Building Bazley's bound for ¹Σ⁺, ³Σ⁺ and ³Π in CHeH⁷⁺ (line with spacings R and 2R, R = 0.8 bohr)

Two electrons move in the continuum around fixed nuclei: H, He and C lie on a line in that order, with spacings R and 2R, where R = 0.8. In atomic units Ĥ = h₁ + h₂ + 1/r₁₂, with h = −∇²/2 − 1/r_H − 2/r_He − 6/r_C. Energies omit the nuclear repulsion, 2/0.8 + 12/1.6 + 6/2.4 = 12.5. The point group is C∞v, of whose rotations about the z axis only multiples of 45° are used to sort the states. In each of the sectors ¹Σ⁺ (totally symmetric), ³Σ⁺ and ³Π (transforming like x), the levels are E₀ ≤ E₁ ≤ …, with each multiplet counted once. Which configurations carry the lower bound on E₀?

Bounds are rounded outwards (lower ones down, upper ones up). Gaps and percentages come from the printed numbers.

The states of h below −2.61 are counted by the eigenvalues above 1 of its Birman–Schwinger kernel. Expanding that in 1518 Sturmians, with a bound on the rest, shows that eigenvalue number 19 is at most 0.956, so there are only 18: 8×σ + 4×π + δ. Gaussian orbitals |i⟩ approximate those, and 3×π + 7×σ + δ more, marked °, allow for correlation. Bounds on their residuals prove h ≥ Σ eᵢ|i⟩⟨i| − 2.61(1 − P), where P projects on all 33. These are the main ones used below, with their radius about the centre of charge, their mean inverse distance from each kind of centre (which shows where they sit) and their e:

orbital | √⟨r²⟩ | ⟨1/r_H⟩ | ⟨1/r_He⟩ | ⟨1/r_C⟩ | e
1σ | 0.683 | 0.42 | 0.63 | 6.00 | −19.673
2σ | 0.951 | 0.84 | 1.68 | 1.03 | −7.270
1π | 1.04 | 0.42 | 0.62 | 1.51 | −6.116
3σ | 1.35 | 0.43 | 0.60 | 1.50 | −5.791
4σ | 1.2 | 0.96 | 1.42 | 1.18 | −5.790
2π | 1.5 | 0.65 | 0.87 | 0.72 | −4.004
5σ | 1.9 | 0.93 | 0.93 | 0.59 | −3.703
6σ | 1.9 | 0.91 | 0.74 | 0.74 | −3.304
3π | 2.1 | 0.33 | 0.43 | 0.72 | −3.118
7σ | 2.5 | 0.27 | 0.34 | 0.73 | −2.918
4π | 2.1 | 0.65 | 0.65 | 0.59 | −2.723
5π° | 1.8 | 0.37 | 0.50 | 1.17 | −1.576
9σ° | 1.6 | 0.71 | 1.16 | 1.04 | −1.530
11σ° | 1.9 | 0.50 | 0.57 | 1.22 | −0.995
7π° | 0.86 | 0.42 | 0.62 | 4.10 | 7.654
15σ° | 0.84 | 0.41 | 0.61 | 9.19 | 13.188

Without repulsion a configuration has its bare energy, the sum of its e. A state with an electron outside P is only known to lie above −19.673 − 2.61 = −22.283, a ceiling on every bound from these orbitals. Bazley's projection restores part of the repulsion: by Cauchy–Schwarz, 1/r₁₂ is at least the operator that is (Q r₁₂ Q)⁻¹ on a set Q of configurations and 0 elsewhere, so that replacement lowers every level. A bound is set either by an eigenvalue of the matrix inside Q or by something left outside. Q starts from the lowest configuration. Each later step adds the lowest one outside if that holds the bound down, and otherwise the one that gains most at that step. The first few give a certificate: with their bare energies D on a diagonal and a rounded matrix M ≥ Q r₁₂ Q, completing squares in D + M⁻¹ − x leaves as many negative ones as there are eigenvalues below x. That is done with the exact M⁻¹ and shown rounded, without terms under 0.0005, and rounding M and x can leave it a little below the table's row for the same configurations. The conclusions use each table's last row, and not these short certificates.

¹Σ⁺ has 15·16/2 (σ⊗σ) + 7·8/2 (π⊗π) + 2·3/2 (δ⊗δ) = 151 configurations. From above, 128 correlated Gaussians give −35.7439, which leaves 3.6021 to recover from bare (1σ)².

added to Q | its bare energy | bound set by | E₀ ≥ | recovered
(1σ)² | −19.673 − 19.673 = −39.346 | Q's matrix | −36.604 | 76.1%
1σ 15σ° | −19.673 + 13.188 = −6.485 | Q's matrix | −36.540 | 77.9%
1σ 4σ | −19.673 − 5.790 = −25.463 | Q's matrix | −36.502 | 79.0%
1σ 3σ | −19.673 − 5.791 = −25.464 | Q's matrix | −36.458 | 80.2%
1σ 11σ° | −19.673 − 0.995 = −20.668 | Q's matrix | −36.417 | 81.3%
1σ 7σ | −19.673 − 2.918 = −22.591 | Q's matrix | −36.369 | 82.6%
1σ 2σ | −19.673 − 7.270 = −26.943 | Q's matrix | −36.344 | 83.3%
all 151 |  | Q's matrix | −36.015 | 92.5%

For the first three, with x = −36.514:

rows of M | rows of M⁻¹, to four decimals | diagonal of D + M⁻¹ − x
0.366  −0.062  −0.077 | 2.8417  0.4318  0.1724 | 0.0097
−0.062  0.426  −0.045 | 0.4318  2.4211  0.1029 | 32.4501
−0.077  −0.045  1.382 | 0.1724  0.1029  0.7365 | 11.7875

The quadratic form is about 32.450(v₂ + 0.013v₁ + 0.003v₃)² + 11.787(v₃ + 0.015v₁)² + 0.0014v₁². Outside Q nothing is below 1σ 2σ at −26.943, so E₀ ≥ −36.514, against the table's −36.502.

³Σ⁺ has 15·14/2 (σ⊗σ) + 7·6/2 (π⊗π) + 2·1/2 (δ⊗δ) = 127 configurations. From above, 256 correlated Gaussians give −26.0921, which leaves 0.8509 to recover from bare 1σ 2σ.

added to Q | its bare energy | bound set by | E₀ ≥ | recovered
1σ 2σ | −19.673 − 7.270 = −26.943 | Q's matrix | −26.177 | 90.0%
1σ 4σ | −19.673 − 5.790 = −25.463 | Q's matrix | −26.145 | 93.8%
1σ 3σ | −19.673 − 5.791 = −25.464 | Q's matrix | −26.137 | 94.7%
1σ 6σ | −19.673 − 3.304 = −22.977 | Q's matrix | −26.133 | 95.2%
1σ 9σ° | −19.673 − 1.530 = −21.203 | Q's matrix | −26.129 | 95.7%
1σ 5σ | −19.673 − 3.703 = −23.376 | Q's matrix | −26.124 | 96.3%
2σ 3σ | −7.270 − 5.791 = −13.061 | Q's matrix | −26.120 | 96.7%
all 127 |  | Q's matrix | −26.101 | 99.0%

For the first three, with x = −26.139:

rows of M | rows of M⁻¹, to four decimals | diagonal of D + M⁻¹ − x
1.306  −0.386  −0.189 | 0.8523  0.2247  0.1396 | 0.0483
−0.386  1.397  0.108 | 0.2247  0.7812  −0.0428 | 1.4572
−0.189  0.108  0.980 | 0.1396  −0.0428  1.0520 | 1.7270

The quadratic form is about 1.727(v₃ + 0.081v₁ − 0.025v₂)² + 1.456(v₂ + 0.157v₁)² + 0.0013v₁². Outside Q nothing is below 1σ 5σ at −23.376, so E₀ ≥ −26.139, against the table's −26.137.

³Π has 15·7 (σ⊗π) + 7·2 (π⊗δ) = 119 configurations. From above, 128 correlated Gaussians give −24.5012, which leaves 1.2878 to recover from bare 1σ 1π.

added to Q | its bare energy | bound set by | E₀ ≥ | recovered
1σ 1π | −19.673 − 6.116 = −25.789 | Q's matrix | −24.669 | 87.0%
1σ 3π | −19.673 − 3.118 = −22.791 | Q's matrix | −24.643 | 89.0%
1σ 5π° | −19.673 − 1.576 = −21.249 | Q's matrix | −24.612 | 91.4%
1σ 2π | −19.673 − 4.004 = −23.677 | Q's matrix | −24.594 | 92.8%
1σ 7π° | −19.673 + 7.654 = −12.019 | Q's matrix | −24.582 | 93.7%
1σ 4π | −19.673 − 2.723 = −22.396 | Q's matrix | −24.575 | 94.3%
1π 3σ | −6.116 − 5.791 = −11.907 | Q's matrix | −24.572 | 94.5%
all 119 |  | Q's matrix | −24.518 | 98.7%

For the first three, with x = −24.615:

rows of M | rows of M⁻¹, to four decimals | diagonal of D + M⁻¹ − x
0.894  −0.218  −0.150 | 1.1971  0.1919  0.1892 | 0.0231
−0.218  1.844  −0.491 | 0.1919  0.6269  0.2326 | 2.4509
−0.150  −0.491  1.447 | 0.1892  0.2326  0.7896 | 4.1556

The quadratic form is about 4.156(v₃ + 0.046v₁ + 0.056v₂)² + 2.438(v₂ + 0.074v₁)² + 0.0010v₁². Outside Q nothing is below 1σ 2π at −23.677, so E₀ ≥ −24.615, against the table's −24.612.

Taking out of the full Q every configuration with an orbital of one symmetry lowers the bounds by:

orbitals | ¹Σ⁺ | ³Σ⁺ | ³Π
σ | 3.331 (to bare (1σ)²) | 0.842 (to bare 1σ 2σ) | 1.271 (to bare 1σ 1π)
π | 0.106 | 0.004 | 1.271 (to bare 1σ 1π)
δ | 0.001 | under 0.001 | 0.013

The full bounds took 31 s. In the vector that attains each (uncertified), the slack comes from the projected repulsion and from replacing h by e. Those two parts reach from the unrounded bound up to that vector's own true energy, and so need not add up to the gap to the Gaussians' upper bound. That gap is also given relative to the ionization energy (the ion's ground energy, from a separate trial function, less this level's upper bound: −19.668 + 35.743 = 16.075 for ¹Σ⁺, −19.668 + 26.092 = 6.424 for ³Σ⁺, −19.668 + 24.501 = 4.833 for ³Π).

sector | leading weights | true − projected repulsion | ⟨h₁ + h₂⟩ − bare | gap
¹Σ⁺ | (1σ)² 0.995, 1σ 4σ 0.0013 | 3.5103 − 3.2388 = 0.2715 | 0.0155 | 0.2711 (1.7%)
³Σ⁺ | 1σ 2σ 0.956, 1σ 4σ 0.033, 1σ 3σ 0.0087 | 0.7769 − 0.7746 = 0.0023 | 0.0063 | 0.0089 (0.14%)
³Π | 1σ 1π 0.974, 1σ 2π 0.013, 1σ 3π 0.0078 | 1.2059 − 1.1955 = 0.0104 | 0.0100 | 0.0168 (0.35%)